LiBe⁶⁺ at a bond length of 2, lowest δ state: a lower bound from the local energy, built term by term

An electron moves around two fixed nuclei on the z axis: A, of charge 4, at z = −1, and B, of charge 3, at z = 1. Its distances are a from A and b from B. E is the lowest level with angular momentum 2 about the z axis. In atomic units, without the constant Coulomb energy between A and B,
  H = −∇²/2 + V, with V = −4/a − 3/b.
A large variational calculation gives E ≈ −2.07621 (computed), and the continuum for this symmetry starts at 0. The task is to prove a lower bound without a basis set.

The configurations are |a − b| ≤ 2 ≤ a + b. Let c = (a² + b² − 4)/(2ab), the cosine of the angle between the directions to A and B. The lowest state is unique and has no nodes beyond those that its symmetry forces, so it is χ times a function of a and b, where χ = (x + iy)². As ∇²χ = 0, ∇²(χf) = χΔf, where Δf = ∇²f + 2∇χ·∇f/χ. Then
  |∇a|² = 1, |∇b|² = 1, ∇a·∇b = c, Δa = 6/a, Δb = 6/b.

The local energy of φ = χ exp(−S) is
  W = Hφ/φ = V + ΔS/2 − |∇S|²/2.
For any state ψ of this form, integration by parts gives ⟨ψ|H − W|ψ⟩ = ∫|∇ψ − ψ∇φ/φ|²/2 ≥ 0, so E ≥ inf W (Barta's inequality). Here S must be finite inside the region. It may have cusps, but no kink across a surface, which would add a delta function to W. W is concave in the coefficients of S, so optimizing them is a convex problem with one constraint for each configuration, and only a few constraints are active. Adding a multiple of f to S changes W at the rate Δf/2 − ∇S·∇f. It can raise the best bound by at most its coefficient times the sum of these rates, weighted by the active constraints' Lagrange multipliers. Limits are for ε → 0⁺. Where W diverges, the constraint is that its leading coefficient is not negative, and the rates are those of that coefficient. The rates use the printed coefficients. Multipliers and optimized values are only computed. The multipliers add up to 1, apart from those where W diverges, and negligible ones are left out. “Proved” means that W ≥ the bound, with its denominators cleared, was verified rigorously for all configurations by Bernstein subdivision. Proved bounds are rounded down, and the gaps and their percentages come from the bounds and E as printed.

Start with S = αa + βb, for which
  W = (3α − 4)/a + 3(β − 1)/b − α²/2 − β²/2 − αβc.
With β = 1 and α = 1.34, E ≥ −2.74 is proved, which leaves a gap of 0.66 to the computed E.
At the optimum, the active constraints are:
  (1) a = 2, b = 4 (on the axis, on the side of A): W = −α²/2 − αβ − β²/2 + 3α/2 + 3β/4 − 11/4, multiplier 1
  (2) a = 2 + ε, b = ε (at B): εW → 3β − 3, multiplier 0.53
  (3) a = ε, b = 2 + ε (at A): εW → 3α − 4, multiplier 0.28
Constraint (1) lies on a = b − 2, where
  W = 3(β − 1)/b − (α + β)²/2 + (3α − 4)/(b − 2).

Each new term comes from a scan of simple ones, with constants sized from the variational wave function. Every candidate in turn is added, with all the coefficients roughly optimized, and one is picked by how much of the gap it closes, with a penalty for a long Δf. The other candidates shown are sampled afterwards, favouring those that gain, but leaving out any that beat it or nearly tie. Pairs of the candidates shown are tried too, though some may be skipped. A pair is kept only if it looks clearly better than those tried that include the term picked and have no tiny coefficient. The search also tries dropping a term that it added earlier, or changing any constant in it. These tries are reported only when they are adopted.

Round 1. About 25 candidates are tried for a term γf, including these:
  f = ln(7 − a + b), Δf = −6/(a(7 − a + b)) + 6/(b(7 − a + b)) + 2(c − 1)/(7 − a + b)².
  f = ln(1 + a), Δf = 6/(a(1 + a)) − 1/(1 + a)².
  f = (a − b)⁴, Δf = 24(a − b)³/a − 24(a − b)³/b + 24(1 − c)(a − b)².
  f = 1/(a + b), Δf = −6/(a(a + b)²) − 6/(b(a + b)²) + 4(1 + c)/(a + b)³.
One more from the sample is left out, because its weighted sum of rates is unreliable.
With all the coefficients optimized again:
  f | rates at (1), (2), (3) | weighted sum | best γ | bound
  ln(7 − a + b) | −0.083, 0.6, −0.33 | 0.14 | 8.6 | −2.11
  ln(1 + a) | −0.34, 0, 3 | 0.5 | no gain (meaning under about 1% of what is left to gain)
  (a − b)⁴ | −24, −96, −96 | −100 | −0.020 | −2.20
  1/(a + b) | 0.086, −0.75, −0.75 | −0.52 | no gain
Keep ln(7 − a + b), so that S = αa + βb + γ ln(7 − a + b).
With γ = 8.4, β = −0.44 and α = 2.33, E ≥ −2.109 is proved, which leaves a gap of 0.033.
At the optimum, the active constraints are:
  (1) a = 2.17, b = 1.97 (on the side of B): multiplier 0.87
  (2) a = 1.07, b = 3.07 (on the axis, on the side of A): multiplier 0.13

Round 2. About 25 candidates are tried for a term δf, including these:
  f = a/(10 + b), Δf = 6/(a(10 + b)) − 6a/(b(10 + b)²) − 2c/(10 + b)² + 2a/(10 + b)³.
  f = a/(a + b), Δf = 6/(a(a + b)) − 2(4 + c)/(a + b)² − 6a/(b(a + b)²) + 4a(1 + c)/(a + b)³.
  f = a/(2 + b), Δf = 6/(a(2 + b)) − 6a/(b(2 + b)²) − 2c/(2 + b)² + 2a/(2 + b)³.
  f = ab/(20 + ab), Δf = −20(80 − 140a² − 4ab − 140b² − 3a³b − 3ab³)/(ab(20 + ab)³).
  f = b/(5 + a), Δf = 6/(b(5 + a)) − 6b/(a(5 + a)²) − 2c/(5 + a)² + 2b/(5 + a)³.
  f = ln(0.5 + (a − b)²), Δf = 12(a − b)/(a(0.5 + (a − b)²)) − 12(a − b)/(b(0.5 + (a − b)²)) + 4(1 − c)/(0.5 + (a − b)²) + 8(a − b)²(c − 1)/(0.5 + (a − b)²)².
  f = ln(20 + ab), Δf = −5(16 − 28a² − 28b² − a³b − ab³)/(ab(20 + ab)²).
With all the coefficients optimized again:
  f | rates at (1), (2) | weighted sum | best δ | bound
  a/(10 + b) | −0.016, 0.070 | −0.0048 | −2.3 | −2.097
  a/(a + b) | −0.029, 0.16 | −0.0044 | no gain
  a/(2 + b) | −0.054, 0.19 | −0.022 | −0.69 | −2.095
  ab/(20 + ab) | 0.00079, 0.077 | 0.011 | 1.8 | −2.094
  b/(5 + a) | 0.020, −0.24 | −0.014 | −1.3 | −2.094
  ln(0.5 + (a − b)²) | 1.3, −1.6 | 0.92 | 0.0021 | −2.107
  ln(20 + ab) | 0.012, 0.11 | 0.025 | 0.98 | −2.087
Keep ln(20 + ab), so that S = αa + βb + γ ln(7 − a + b) + δ ln(20 + ab).
With δ = 1, γ = 7, β = −0.334 and α = 2.04, E ≥ −2.0875 is proved, which leaves a gap of 0.011.
At the optimum, the active constraints are:
  (1) a = 1.85, b = 1.65 (on the side of B): multiplier 0.65
  (2) a = 2.1, b = 4.1 (on the axis, on the side of A): multiplier 0.35

Round 3. Try other constants in the term ln(7 − a + b), written as ln(2 + k − a + b):
  k = 1: −2.1130
  k = 2: −2.1004
  k = 10: −2.0811
Keep k = 10, so that S = αa + βb + γ ln(12 − a + b) + δ ln(20 + ab).
With δ = 1.02, γ = 19, β = −0.925 and α = 2.627, E ≥ −2.0814 is proved, which leaves a gap of 0.0052.
At the optimum, the active constraints are:
  (1) a = 1.96, b = 1.57 (on the side of B): multiplier 0.46
  (2) a = 2.3, b = 4 (on the side of A): multiplier 0.34
  (3) a = 1.43, b = 2.17 (on the side of A): multiplier 0.2

Round 4. About 25 candidates are tried for a term ηf, including these:
  f = ln(1 + a).
  f = ln(0.2 + (a − b)²), Δf = 12(a − b)/(a(0.2 + (a − b)²)) − 12(a − b)/(b(0.2 + (a − b)²)) + 4(1 − c)/(0.2 + (a − b)²) + 8(a − b)²(c − 1)/(0.2 + (a − b)²)².
  f = 1/(a + b).
  f = b/(1 + a), Δf = 6/(b(1 + a)) − 6b/(a(1 + a)²) − 2c/(1 + a)² + 2b/(1 + a)³.
  f = a/(a + b).
  f = a/(2 + b).
  f = ln(a + b), Δf = 6/(a(a + b)) + 6/(b(a + b)) − 2(1 + c)/(a + b)².
With all the coefficients optimized again:
  f | rates at (1), (2), (3) | weighted sum | best η | bound
  ln(1 + a) | 0.00091, −0.22, 0.16 | −0.042 | −0.026 | −2.0801
  ln(0.2 + (a − b)²) | −0.72, −0.59, −1.4 | −0.81 | no gain
  1/(a + b) | −0.0087, 0.058, 0.00064 | 0.016 | 0.11 | −2.0796
  b/(1 + a) | 0.23, −0.090, −0.055 | 0.064 | 0.018 | −2.0801
  a/(a + b) | −0.079, −0.0090, 0.053 | −0.029 | −0.030 | −2.0805
  a/(2 + b) | −0.048, −0.043, 0.12 | −0.013 | −0.047 | −2.0806
  ln(a + b) | 0.14, −0.31, 0.11 | −0.019 | −0.13 | −2.0791
Keep ln(a + b), so that S = αa + βb + γ ln(12 − a + b) + δ ln(20 + ab) + η ln(a + b).
With η = −0.126, δ = 0.54, γ = 20.4, β = −0.9703 and α = 2.8136, E ≥ −2.0792 is proved, which leaves a gap of 0.0030.
At the optimum, the active constraints are:
  (1) a = 1.98, b = 3.26 (on the side of A): multiplier 0.58
  (2) a = 1.86, b = 1.46 (on the side of B): multiplier 0.4
  (3) a = 1.15, b = 0.85 (between A and B, on the side of B): multiplier 0.02

Round 5. About 20 candidates are tried for a term ζf, including these:
  f = ln(3 − a + b), Δf = −6/(a(3 − a + b)) + 6/(b(3 − a + b)) + 2(c − 1)/(3 − a + b)².
  f = ab, Δf = 6a/b + 6b/a + 2c. It makes ε²W → −2ζ² at a = 1/ε + 2, b = 1/ε, so ζ = 0.
  f = 1/(a + b).
  f = b/(2 + a), Δf = 6/(b(2 + a)) − 6b/(a(2 + a)²) − 2c/(2 + a)² + 2b/(2 + a)³.
  f = ln(0.2 + (a − b)²).
  f = ln(5 + ab), Δf = −5(4 − 7a² − 7b² − a³b − ab³)/(ab(5 + ab)²).
The rates are left out, because not all their weighted sums are reliable.
With all the coefficients optimized again:
  f | best ζ | bound
  ln(3 − a + b) | −0.099 | −2.07810
  1/(a + b) | −0.24 | −2.07823
  b/(2 + a) | 0.020 | −2.07856
  ln(0.2 + (a − b)²) | −0.00012 | −2.07900
  ln(5 + ab) | −0.062 | −2.07842
Keep ln(3 − a + b), so that S = αa + βb + γ ln(12 − a + b) + δ ln(20 + ab) + η ln(a + b) + ζ ln(3 − a + b).
With ζ = −0.1, η = −0.125, δ = 0.557, γ = 21.7, β = −1.0496 and α = 2.8895, E ≥ −2.07816 is proved, which leaves a gap of 0.0020.
At the optimum, the active constraints are:
  (1) a = 2.06, b = 3.17 (on the side of A): multiplier 0.55
  (2) a = 1.96, b = 1.41 (on the side of B): multiplier 0.32
  (3) a = 1.32, b = 2.05 (on the side of A): multiplier 0.09
  (4) a = 4.2, b = 2.2 (on the axis, on the side of B): multiplier 0.02
  (5) a = 0.7, b = 1.3 (between A and B, on the side of A): multiplier 0.02

Round 6. About 20 candidates are tried for a term κf, including these:
  f = ab/(5 + ab), Δf = −5(20 − 35a² − 4ab − 35b² − 3a³b − 3ab³)/(ab(5 + ab)³).
  f = a/(a + b).
  f = 1/(a + b).
Two more from the sample are left out, because their weighted sums of rates are unreliable.
With all the coefficients optimized again:
  f | rates at (1), (2), (3), (4), (5) | weighted sum | best κ | bound
  ab/(5 + ab) | −0.14, 0.13, 0.13, −0.17, 0.83 | −0.011 | −0.056 | −2.07757
  a/(a + b) | 0.00043, −0.12, 0.076, 0.0077, 0.71 | −0.017 | −0.0026 | −2.07807
  1/(a + b) | 0.061, −0.036, −0.037, 0.058, −1.6 | −0.012 | −0.25 | −2.07725
Keep 1/(a + b), so that S = αa + βb + γ ln(12 − a + b) + δ ln(20 + ab) + η ln(a + b) + ζ ln(3 − a + b) + κ/(a + b).
With κ = −0.25, ζ = −0.125, η = −0.386, δ = −0.02, γ = 23.71, β = −1.1106 and α = 3.1468, E ≥ −2.0773 is proved, which leaves a gap of 0.0011.

In all, S = 3.1468a − 1.1106b + 23.71 ln(12 − a + b) − 0.02 ln(20 + ab) − 0.386 ln(a + b) − 0.125 ln(3 − a + b) − 0.25/(a + b)
gives E ≥ −2.0773. The gap is 0.16% of the first one, and 0.052% of the binding energy. Optimized, all the terms give −2.07725, and leaving out one that was added earlier would give:
  without ln(12 − a + b): −2.100
  without ln(20 + ab): −2.07726
  without ln(a + b): −2.0788
  without ln(3 − a + b): −2.0782